The Hartree–Fock weight in 2-cyanofuran, from energy moments

2-Cyanofuran, C₅H₃NO, is the planar ring O–C(CN)–CH–CH–CH, numbered 1 to 5 in that order, with C6–N7 on C2. The ring atoms lie on a circle in the yz plane, with z pointing from its centre to O1 and numbers increasing from +z towards +y, and outside bonds are radial. It has O1–C2 = 1.35, C2–C3 = 1.39, C3–C4 = 1.42, C4–C5 = 1.38, C5–O1 = 1.34, C2–C6 = 1.42, C6–N7 = 1.16 and C–H = 1.09 Å. Ĥ is the Coulomb Hamiltonian of 8 π electrons (40 more are frozen) in 7 orbitals: π₁² π₂² π₃² π₄² of Hartree–Fock (RHF) in cc-pVDZ, and the 3 virtual π combinations closest to the STO-3G space. Its rounded integrals define a finite-basis problem, not the continuum one. Energies are in mEh, with totals counted from E(RHF) = −320.372 Eh. The Fock levels are π₁ −678 (59% on O1), π₂ −506 (43% on C6), π₃ −421 (38% on C4), π₄ −340 (32% on C2), π₅ 165 (22% each on C3 and C5), π₆ 298 (41% on C4) and π₇ 405 (37% on C6). Percentages are uncertified weights of orbitals on atoms and, below, of vectors in excitations i → a of the RHF determinant (only the largest are listed).

ψ is the lowest of 490 ¹A′ states (in Cs), with energy E₀. Bound w = |⟨Φ|ψ⟩|², for the RHF determinant Φ, from its Lanczos coefficients a_k (diagonal) and b_k, which encode its energy moments, and a sharp floor under the second level. Bounds are rounded outwards. Widths are taken from the printed bounds; other table entries, intermediate steps and diagnostics use unrounded values.

As exceptions, (V/D)², the share of the variance and the share of the slack come from the printed numbers.

The second ¹A′ level (36% π₃ → π₅), rounded down, is β = 216. A verified Cholesky factorization of Ĥ − β plus a rank-one term proves that only ψ lies below it (this step needs the whole matrix, and is not timed below). So w is Φ's whole weight below 216. These are the heaviest excitations in ψ, each with the norm V and mean energy D of its part of ĤΦ, and the first-order weight (V/D)² (all uncertified):
excitation | coupling V | energy D | (V/D)² | weight in ψ
π₄² → π₅² | 66 | 566 | 0.014 | 0.015
π₃ π₄ → π₅ π₆ | 73 | 791 | 0.0085 | 0.012
π₂ π₄ → π₅ π₇ | 66 | 945 | 0.0049 | 0.0070
π₃² → π₆² | 66 | 942 | 0.0049 | 0.0053
π₂² → π₇² | 76 | 1264 | 0.0036 | 0.0047

Their V² make up 38% of the variance, b₁² = 252.93². With a₁ = 0, Cantelli's inequality gives w ≥ 216²/(216² + 252.93²) ≈ 0.421. Next, a₂ = 909.89, so the Ritz values are 454.945 ∓ √(454.945² + 252.93²) = −65.58 and 975.47. As E₀ is below the first, averaging (Ĥ − 975.47)² in Φ gives w ≤ (252.93² + 975.47²)/1041.05² ≈ 0.938 (Gauss). For the other side, the pivots of the Lanczos matrix minus β start from d₁ = −216, with d₂ = 909.89 − 216 + 252.93²/216 = 990.1. Closing the chain with a* = β + b₂²/d₂ = 216 + 409.51²/990.1 = 385.4 makes β an eigenvalue, with the levels −97, 216 and 1176.3 (Gauss–Radau) and the lowest eigenvector (1, −0.3836, 0.3257). No spectrum with these moments has less weight below β (Chebyshev–Markov–Stieltjes), so w ≥ 1/(1 + 0.3836² + 0.3257²) ≈ 0.797.

Repeating this for 9 steps (1 ms to find a_k and b_k), the lowest levels also enclose E₀ (Lehmann, Ritz). The last column uses the uncertified w = 0.90773:
k | a_k | b_k | d_k | a* | E₀ ≥ | E₀ ≤ | w ≥ | w ≤ | width/(1 − w)
1 | 0 | 253 | −216 | −80 | −296.2 | 0 | 0.421 | 1 | 6.3
2 | 910 | 410 | 990 | 385 | −97.1 | −65.5 | 0.797 | 0.938 | 1.5
3 | 1502 | 689 | 1116 | 641 | −79.3 | −72.9 | 0.880 | 0.919 | 0.42
4 | 1781 | 860 | 1139 | 865 | −76.4 | −74.6 | 0.899 | 0.912 | 0.14
5 | 2097 | 970 | 1232 | 981 | −75.59 | −75.06 | 0.9049 | 0.9095 | 0.050
6 | 2229 | 918 | 1249 | 891 | −75.37 | −75.21 | 0.9069 | 0.9085 | 0.017
7 | 1823 | 830 | 932 | 954 | −75.312 | −75.266 | 0.90747 | 0.90801 | 0.0059
8 | 2029 | 1085 | 1075 | 1312 | −75.299 | −75.281 | 0.90762 | 0.90786 | 0.0026
9 | 2417 | 1042 | 1105 | 1199 | −75.2940 | −75.2881 | 0.907690 | 0.907778 | 0.00095

At k = 3, 71% of the slack is in the lower bound, whose spectrum puts 0.058 at 216. The true second level has 0.00014, and the heaviest excited levels have 0.012 at 517 (21% π₁ → π₅), 0.0065 at 677 (33% π₃ π₄ → π₅ π₆) and 0.0080 at 784 (16% π₂ π₄ → π₅ π₇), uncertified. Lowering β to 70 or −17 would leave w ≥ 0.805 or 0.507. Knowing E₀ = −75.29 would give Eckart's w ≥ 216/291.29 ≈ 0.741, and Gordon's w ≤ 1/(1 + (75.29/252.93)²) ≈ 0.919, and then [0.889, 0.911] at k = 2, [0.9040, 0.9086] at k = 3 and [0.9067, 0.9081] at k = 4.